Second-order bounds on the dipole moment μ_x of allyl alcohol

Allyl alcohol, C₃H₆O, has the SMILES C=CCO, whose order numbers its heavy atoms. The conformer taken has these (x, y, z) in Å: C1 (−0.17, −0.15, −1.55), C2 (0.51, −0.12, −0.40), C3 (0, 0.51, 0.87), O4 (−0.03, −0.43, 1.95), H on C1 (−1.16, 0.30, −1.64), H on C1 (0.23, −0.62, −2.45), H on C2 (1.49, −0.59, −0.33), H on C3 (−0.98, 0.96, 0.70), H on C3 (0.68, 1.30, 1.20), H on O4 (−0.58, −1.17, 1.66). Ĥ is the Coulomb Hamiltonian of 8 electrons (24 more are frozen) in 7 orbitals: 13a² 14a² 15a² 16a² of Hartree–Fock (RHF) in cc-pVDZ, and the span of their 3 most occupied MP2 natural virtuals. Its rounded integrals define a finite-basis problem, not the continuum one. Energies are in Eh, with totals counted from E(RHF) = −191.938 Eh. The Fock levels are 13a −0.527 (38% on H), 14a −0.490 (38% on O4), 15a −0.447 (57% on O4), 16a −0.374 (49% on C1), 17a 0.255, 18a 0.760 and 19a 0.997. Percentages are uncertified weights of orbitals on atoms (all H together) and, below, of vectors in excitations i → a of the RHF determinant (only the largest are listed).

ψ is the lowest of 490 ¹A states (in C₁), and A is the dipole moment μ_x, Σqx over all charges q, about the centre of nuclear charge (in D). Operators are projected on these states. Enclose ⟨A⟩ in ψ with a width quadratic in the error of the trial states φ: the normalized Møller–Plesset wavefunctions through a given order. A sharp floor under the second level may be used. Bounds are rounded outwards. Widths are taken from the printed bounds; other table entries, intermediate steps and diagnostics use unrounded values.

As exceptions, shares of the width and ratios quoted in the text come from the printed numbers. The bound s on the sine of φ's angle to ψ is rounded up.

The one-electron matrix of A has the rounded eigenvalues −2.24, −0.82, −0.39, 0.29, 0.58, 1.05, 1.29, and the frozen electrons add 0.33. Filling the unrounded ones from either end with 4 pairs gives A₋ = −6 ≤ A ≤ A₊ = 6.8. The second ¹A level (62% 15a → 17a), rounded down, is β = 0.376. A verified Cholesky factorization of Ĥ − β plus a rank-one term proves that only ψ lies below it (this step needs the whole matrix, and is not timed below). Let E and a be the means in φ, r = (Ĥ − E)φ, σ = ‖r‖ and f = (A − a)φ. By Temple and Eckart, the sine of φ's angle to ψ is at most s = σ/√(σ² + (β − E)²).

For x ⊥ φ, subtracting [Ĥ, |x⟩⟨φ| − |φ⟩⟨x|] from A leaves ⟨A⟩ unchanged since ψ is an eigenstate (the hypervirial theorem). In φ, the mean becomes a′ = a − 2⟨r, x⟩ and the spread ρ = ‖f − Kx‖, where K is Ĥ − E projected off φ. Splitting ψ along and across φ then puts ⟨A⟩ between a′ ∓ 2sρ + s²(A∓ − a′ ∓ 2σ‖x‖), and solving Kx ≈ f removes the term linear in s.

Order 3 has E = −0.0379 and σ = 0.01333, so s = 0.01333/√(0.01333² + 0.4139²) ≈ 0.0322. It has a = −0.7486, ‖f‖ = 2.138 and ⟨r, f⟩ = 0.00124. On f, K has mean 0.63060 and root mean square 0.69831, so the best multiple is x = (0.63060/0.69831²) f = 1.29 f, with ρ = 2.138×√(1 − (0.63060/0.69831)²) ≈ 0.918. With x minimizing ρ among m vectors f, Kf, …:
m | ms | ρ | ‖x‖ | a′ | 2sρ | lower | upper
0 | – | 2.14 | 0 | −0.7486 | 0.138 | −0.90 | −0.60
1 | 0.9 | 0.918 | 2.76 | −0.7518 | 0.0591 | −0.82 | −0.68
2 | 3 | 0.376 | 3.81 | −0.7534 | 0.0242 | −0.784 | −0.721
4 | 5 | 0.0554 | 4.10 | −0.7537 | 0.00356 | −0.763 | −0.742
8 | 8 | 0.00439 | 4.11 | −0.7535 | 0.000283 | −0.760 | −0.745
16 | 12 | 4.31×10⁻⁵ | 4.11 | −0.7534 | 2.78×10⁻⁶ | −0.759 | −0.745

At m = 8 the bounds are −0.7535 − 0.000283 − 0.00104×(5.25 + 0.11) and −0.7535 + 0.000283 + 0.00104×(7.55 + 0.11). The two terms in ρ are then 3.8% of the width, against 92% at m = 0. The last x is 88% 16a → 17a and 4.4% 15a → 17a, and its largest contributions to a′ − a are −0.0017 (16a² → 17a²), −0.0015 (16a → 18a) and −0.0013 (16a → 17a).

Diagonalization gives −0.753409, from which these errors are counted. Each row uses the first m within 15% of its best width, and the last column divides its width by 0.0246, the distance from RHF's −0.7288 to the uncertified true −0.7534 (A₋ or A₊ marks a bound no better than that):
φ | dimension | σ | s | error of a | of the last a′ | width at m = 0 | m used | lower | upper | relative width
RHF | 1 | 0.219 | 0.505 | 0.025 | −0.0012 | 8.5 | 4 | −2.9 | 1.9 | 200
order 1 | 91 | 0.0712 | 0.172 | 0.023 | −0.00082 | 2.0 | 4 | −0.96 | −0.48 | 20
order 2 | 420 | 0.0306 | 0.0739 | 0.011 | −0.00019 | 0.73 | 8 | −0.785 | −0.710 | 3.0
order 3 | 490 | 0.0133 | 0.0322 | 0.0048 | −3.3×10⁻⁵ | 0.30 | 8 | −0.760 | −0.745 | 0.61
order 4 | 490 | 0.00557 | 0.0135 | 0.0018 | −4.7×10⁻⁶ | 0.12 | 8 | −0.7545 | −0.7519 | 0.11
order 6 | 490 | 0.000797 | 0.00193 | 0.00013 | −3.6×10⁻⁸ | 0.017 | 16 | −0.753429 | −0.753380 | 0.0020

From order 1 to order 6, s falls 89-fold, the plain width 120-fold and the corrected one 9800-fold. The RHF value, −0.7288498, is first excluded by order 3, and order 6 proves that correlation in this space lowers ⟨A⟩ by 0.024530 to 0.024580 D. ⟨A⟩ is negative, as order 1 is the first to prove. Of the uncertified shift, −0.0246, changes of occupation (chiefly 15a −0.008, 16a −0.067, 17a +0.068, 18a +0.004 and 19a +0.008) supply −0.0064. The other −0.0182 is off-diagonal, A_pq times the density matrix, with its largest terms from 16a–17a (2×1.56×(−0.00294) ≈ −0.0092), 16a–18a (2×0.377×(−0.00920) ≈ −0.0069) and 15a–16a (2×0.261×0.00787 ≈ 0.0041).

Changing C2–C3 from 1.51 Å (moving its two sides rigidly), with new orbitals, order 6 gives:
C2–C3 | RHF | range | s | m | ρ | a′ | lower | upper
1.30 Å | −0.665 | [−5.8, 6.8] | 0.0019 | 16 | 9.7×10⁻⁵ | −0.676435 | −0.676454 | −0.676407
1.80 Å | −0.834 | [−8.4, 7.4] | 0.0026 | 16 | 3.9×10⁻⁵ | −0.88021 | −0.88026 | −0.88015
2.00 Å | −0.925 | [−11, 4.6] | 0.0039 | 16 | 0.00012 | −0.97825 | −0.97841 | −0.97816
2.40 Å | −1.145 | [−11.4, 7.5] | 0.013 | 16 | 0.00049 | −1.1705 | −1.1722 | −1.1690

So ⟨A⟩ falls at each step from 1.30 Å to 2.40 Å.